A two-dimensional donor in a disc with a harmonic potential: hypervirial bounds

In effective atomic units, H = −½∇² − 1/r + 0.00125r² acts in the 2D continuum region r < 5, with ψ = 0 at r = 5. States go as e^(imφ). Use moments of the density to locate E, the lowest level with m = −1, and its force on the wall at r = R = 5, meaning −∂E/∂R at fixed potential. Levels are counted within that sector.

Bounds, including intermediate ones, are rounded outwards (lower ones down, upper ones up), and the e at which the search starts is rounded down. Gaps come from the printed numbers.

With r = 5x and e = 50E, u = √r × (radial function) obeys −u″ + Qu = eu, where Q = (3/4)/x² − 10/x + (25/16)x². Let ∫u² dx = 1 and w = u′(1)². For g(0) = 0, the commutator with g∂ + ∂g gives ⟨Dg⟩ = g(1)w, where Dg = ½g‴ + 2(e − Q)g′ − Q′g. So
  g = x: w = 2e + 10⟨1/x⟩ − (25/4)⟨x²⟩
  g = x²: w = 4e⟨x⟩ − (3/2)⟨1/x⟩ + 30 − (75/8)⟨x³⟩
  g = x³: w = 6e⟨x²⟩ + 50⟨x⟩ − (25/2)⟨x⁴⟩
  g = x⁴: w = 8e⟨x³⟩ + (15/2)⟨x⟩ + 70⟨x²⟩ − (125/8)⟨x⁵⟩
  g = x⁵: w = 10e⟨x⁴⟩ + 24⟨x²⟩ + 90⟨x³⟩ − (75/4)⟨x⁶⟩
  g = x⁶: w = 12e⟨x⁵⟩ + (105/2)⟨x³⟩ + 110⟨x⁴⟩ − (175/8)⟨x⁷⟩
  g = x⁷: w = 14e⟨x⁶⟩ + 96⟨x⁴⟩ + 130⟨x⁵⟩ − 25⟨x⁸⟩
  g = x⁸: w = 16e⟨x⁷⟩ + (315/2)⟨x⁵⟩ + 150⟨x⁶⟩ − (225/8)⟨x⁹⟩
If Dg > 0 inside and g(1) ≤ 0, the two sides have opposite signs, so no level has that e. Dg is linear in e, so checking two energies excludes all between. The windows below are placed knowing the levels, from local-energy bounds.

The term 0.00125r² is at least 0. Removing the wall at r = 5 lowers every level, to the Coulomb level n = 1 + 1/2 = 3/2, so E ≥ −1²/(2·1.5²) ≥ −0.2223. The search therefore starts at e = −12.

g = 2x + 12x² − 181x³ + 619x⁴ − 1032x⁵ + 953x⁶ − 471x⁷ + 98x⁸ has g(1) = 0 and
  x·Dg = e(4x + 48x² − 1086x³ + 4952x⁴ − 10320x⁵ + 11436x⁶ − 6594x⁷ + 1568x⁸) + 2 + 360x − (8815/2)x² + (37099/2)x³ − 42960x⁴ + (123753/2)x⁵ − (443735/8)x⁶ + 34050x⁷ − (166775/8)x⁸ + 11775x⁹ − (11025/4)x¹⁰.
At e = −12 that is 2 + 312x − (9967/2)x² + (63163/2)x³ − 102384x⁴ + (371433/2)x⁵ − (1541591/8)x⁶ + 113178x⁷ − (317303/8)x⁸ + 11775x⁹ − (11025/4)x¹⁰, which stays above 1.4 on 0 < x < 1, coming closest near x = 0.80.
At e = −10 that is 2 + 320x − (9775/2)x² + (58819/2)x³ − 92480x⁴ + (330153/2)x⁵ − (1358615/8)x⁶ + 99990x⁷ − (292215/8)x⁸ + 11775x⁹ − (11025/4)x¹⁰, which stays above 0.066 on 0 < x < 1, coming closest near x = 0.46.
This excludes −12 ≤ e ≤ −10.

g = 9x − 227x² + 1286x³ − 2971x⁴ + 3332x⁵ − 1819x⁶ + 390x⁷ has g(1) = 0 and
  x·Dg = e(18x − 908x² + 7716x³ − 23768x⁴ + 33320x⁵ − 21828x⁶ + 5460x⁷) + 861/2 − 6810x + (84035/2)x² − (512233/4)x³ + (1652085/8)x⁴ − 178725x⁵ + (776975/8)x⁶ − 62475x⁷ + (318325/8)x⁸ − 9750x⁹.
At e = −1 that is 861/2 − 6828x + (85851/2)x² − (543097/4)x³ + (1842229/8)x⁴ − 212045x⁵ + (951599/8)x⁶ − 67935x⁷ + (318325/8)x⁸ − 9750x⁹, which stays above 0.74 on 0 < x < 1, coming closest near x = 0.42.
At e = 5 that is 861/2 − 6720x + (74955/2)x² − (357913/4)x³ + (701365/8)x⁴ − 12125x⁵ − (96145/8)x⁶ − 35175x⁷ + (318325/8)x⁸ − 9750x⁹, which stays above 0.89 on 0 < x < 1, coming closest near x = 0.69.
This excludes −1 ≤ e ≤ 5.

Local-energy bounds show that the lowest level is the only one between e = −10 and −1, with the next Δ ≈ 30.8 higher. For each degree of g, linear programs extend chains of excluded windows inwards from those two values until the steps become small, each aimed part of the way to the known level and checked exactly. On what is left, any g with g(1) = 1 puts w between the extremes of Dg.
degree | new windows | e ≥ | e ≤ | gap/Δ | w ≥ | w ≤ | seconds
4 | 0 | −10.0 | −1.0 | 0.29 | 2 | 23 | 0.07
6 | 1 | −10.0 | −1.3 | 0.28 | 7 | 22 | 0.1
8 | 11 | −9.5 | −7.8 | 0.055 | 8.3 | 10.5 | 0.3
10 | 17 | −8.82 | −8.37 | 0.015 | 9.18 | 9.76 | 0.5
12 | 18 | −8.69 | −8.45 | 0.0078 | 9.34 | 9.65 | 0.6
14 | 7 | −8.62 | −8.48 | 0.0045 | 9.44 | 9.62 | 0.5
16 | 7 | −8.554 | −8.498 | 0.0018 | 9.518 | 9.588 | 0.5
The best of these give −0.1711 ≤ E ≤ −0.1699, and the force w/(2R³) = w/250 lies between 0.03807 and 0.03836.

The eigenfunction has e ≈ −8.510, ⟨1/x⟩ ≈ 2.800, ⟨x⟩ ≈ 0.4414 and ⟨x²⟩ ≈ 0.2255 (uncertified), so the first relation reads w ≈ −17.020 + 28.000 − 1.409 ≈ 9.57.